Bound states of a network with eleven attractive vertices and three leads

The wires are AC, EF, FH, GJ, IK, KL of length 1; AB, AD, BE, CJ, FG, GI of length 2. Half-infinite leads start at A, B and I. A continuous ψ has the energy ∫ψ′² + Σαψ(vertex)², with α = −3/2 at G and H; α = −1 at D, E, F, I, J and L; α = −1/2 at B, C and K; α = 0 at A. Count the levels λ = −κ² below the continuum, and bound them.

Bounds on λ and κ are rounded outwards (lower ones down, upper ones up), and for the supersolution κ coth κℓ is rounded down and κ/sinh κℓ up. Percentages and factors come from the printed bounds, and are rounded up.

For given vertex values, named after the vertices, the least energy is approached with ψ linear on the wires and nearly constant on the leads:

2A² + B²/2 + C² − D²/2 + E²/2 + 3F²/2 + G²/2 − H²/2 + I²/2 + J²/2 + 3K²/2 − AB − 2AC − AD − BE − CJ − 2EF − FG − 2FH − GI − 2GJ − 2IK − 2KL
= −(1/2)(D + A)² − (1/2)(H + 2F)² + (5/2)(A − B/5 − 2C/5)² + (2/5)(B − C/2 − 5E/4)² + (1/2)(C − E/2 − J)² − (1/4)(E + 4F + J)² + (15/2)(F − G/15 + 2J/15)² + (7/60)(J − 8G)² − 7(G + I/14)² + (15/28)(I − 28K/15)² − (11/30)(K + 30L/11)² + (30/11)L².

With five negative squares, there are exactly five negative levels.

Cutting every wire at its midpoint lowers all levels, and forcing ψ = 0 at a vertex's neighbours raises the lowest. Either way, each attractive vertex is left at the centre of a star, whose κ solves one equation.

vertex | cut star | pinned star
B | κ[1 + 2 tanh(κ)] = 1/2, κ ≤ 0.312 | unbound: Σ1/ℓ = 1 ≥ 1/2
C | κ[tanh(κ/2) + tanh(κ)] = 1/2, κ ≤ 0.602 | unbound: Σ1/ℓ = 3/2 ≥ 1/2
D | κ[tanh(κ)] = 1, κ ≤ 1.2 | κ[coth(2κ)] = 1, κ ≥ 0.957
E, J | κ[tanh(κ/2) + tanh(κ)] = 1, κ ≤ 0.888 | unbound: Σ1/ℓ = 3/2 ≥ 1
F | κ[2 tanh(κ/2) + tanh(κ)] = 1, κ ≤ 0.745 | unbound: Σ1/ℓ = 5/2 ≥ 1
G | κ[tanh(κ/2) + 2 tanh(κ)] = 3/2, κ ≤ 0.845 | unbound: Σ1/ℓ = 2 ≥ 3/2
H | κ[tanh(κ/2)] = 3/2, κ ≤ 1.981 | κ[coth(κ)] = 3/2, κ ≥ 1.28
I | κ[1 + tanh(κ/2) + tanh(κ)] = 1, κ ≤ 0.562 | unbound: Σ1/ℓ = 3/2 ≥ 1
K | κ[2 tanh(κ/2)] = 1/2, κ ≤ 0.723 | unbound: Σ1/ℓ = 2 ≥ 1/2
L | κ[tanh(κ/2)] = 1, κ ≤ 1.544 | unbound: Σ1/ℓ = 1 ≥ 1

So −3.93 ≤ λ₁ ≤ −1.63.

For given vertex values, the least energy plus κ²∫ψ² is a quadratic form. Its matrix Q has the diagonal α + κ×(leads) + Σκ coth κℓ and the off-diagonals −κ/sinh κℓ. At κ = 1.49, (κ coth κℓ, κ/sinh κℓ) is (1.649, 0.708) for ℓ = 1; (1.497, 0.152) for ℓ = 2. Rounded down and applied to (1, 1, 1, 1, 2, 5, 1, 24, 1, 1, 1, 2), Q gives

A: 6.133×1 − 0.152×(1 + 1) − 0.708×1 = 5.121
B: 3.984×1 − 0.152×(1 + 2) = 3.528
C: 2.646×1 − 0.708×1 − 0.152×1 = 1.786
D: 0.497×1 − 0.152×1 = 0.345
E: 2.146×2 − 0.152×1 − 0.708×5 = 0.6
F: 3.795×5 − 0.708×(2 + 24) − 0.152×1 = 0.415
G: 3.143×1 − 0.152×(5 + 1) − 0.708×1 = 1.523
H: 0.149×24 − 0.708×5 = 0.036
I: 3.636×1 − 0.152×1 − 0.708×1 = 2.776
J: 2.146×1 − 0.152×1 − 0.708×1 = 1.286
K: 2.798×1 − 0.708×(1 + 2) = 0.674
L: 0.649×2 − 0.708×1 = 0.59

Such a positive vector with no negative row (a supersolution) makes Q positive semidefinite, so λ₁ ≥ −2.2201. In general Q has one negative pivot for each level below −κ². Take the pivots from A to L.

At κ = 1.482 they are 6.11, 3.96, 2.55, 0.486, 2.13, 3.54, 3.12, 0.00057, 3.60, 1.88, 2.65, 0.453, and at 1.481 the negative one is H's −0.00044, so −2.1964 ≤ λ₁ ≤ −2.1933.
At κ = 1.073 they are 4.64, 2.76, 1.81, 0.088, 1.44, 2.34, 2.04, −0.442, 2.50, 1.08, 1.94, 0.00067, and at 1.072 the negative ones are H's −0.44 and L's −0.00050, so −1.1514 ≤ λ₂ ≤ −1.1491.
At κ = 0.981 they are 4.32, 2.50, 1.65, 0.00021, 1.27, 2.05, 1.80, −0.564, 2.26, 0.409, 1.77, −0.111, and at 0.98 the negative ones are D's −0.00074, H's −0.56 and L's −0.11, so −0.9624 ≤ λ₃ ≤ −0.9604.
At κ = 0.676 they are 3.37, 1.68, 1.16, −0.279, 0.837, 1.04, 1.06, −1.28, 1.48, −0.0052, 8.11, 0.042, and at 0.675 the negative ones are D's −0.28, H's −1.3, J's −0.0088 and L's −0.014, so −0.4570 ≤ λ₄ ≤ −0.4556.
At κ = 0.253 they are 2.36, 0.740, 0.593, −0.656, 0.243, −2.44, 0.699, −0.131, 0.623, 0.0066, −24.1, 0.062, and at 0.252 the negative ones are D's −0.66, F's −2.5, H's −0.13, J's −0.053 and L's −0.26, so −0.06401 ≤ λ₅ ≤ −0.06350.

Against those upper bounds, κ² of the deepest cut stars overstates the binding energies by at most 79%, a factor of 2.1, 50%, 74% and a factor of 13, and the supersolution, with κ set just above the numerical ground state's, overstates the first by at most 1.3%.

With R the inverse of the zero-energy form's matrix, changing one α by −1/Rᵥᵥ makes that form singular, and a level passes through zero.

vertex | α | Rᵥᵥ | the count becomes
A | 0 | 64/105 | 6 for α < −105/64 ≈ −1.64
B | −1/2 | −146/105 | 4 for α ≥ 16/73 ≈ 0.219
C | −1/2 | 62/35 | 6 for α < −33/31 ≈ −1.06
D | −1 | −146/105 | 4 for α ≥ −41/146 ≈ −0.281
E | −1 | −32/15 | 4 for α ≥ −17/32 ≈ −0.531
F | −1 | 16/105 | 6 for α < −121/16 ≈ −7.56
G | −3/2 | −2/15 | 4 for α ≥ 6
H | −3/2 | −146/105 | 4 for α ≥ −57/73 ≈ −0.781
I | −1 | 28/15 | 6 for α < −43/28 ≈ −1.54
J | −1 | 4/105 | 6 for α < −109/4
K | −1/2 | 0 | 5 for every α
L | −1 | 11/30 | 6 for α < −41/11 ≈ −3.73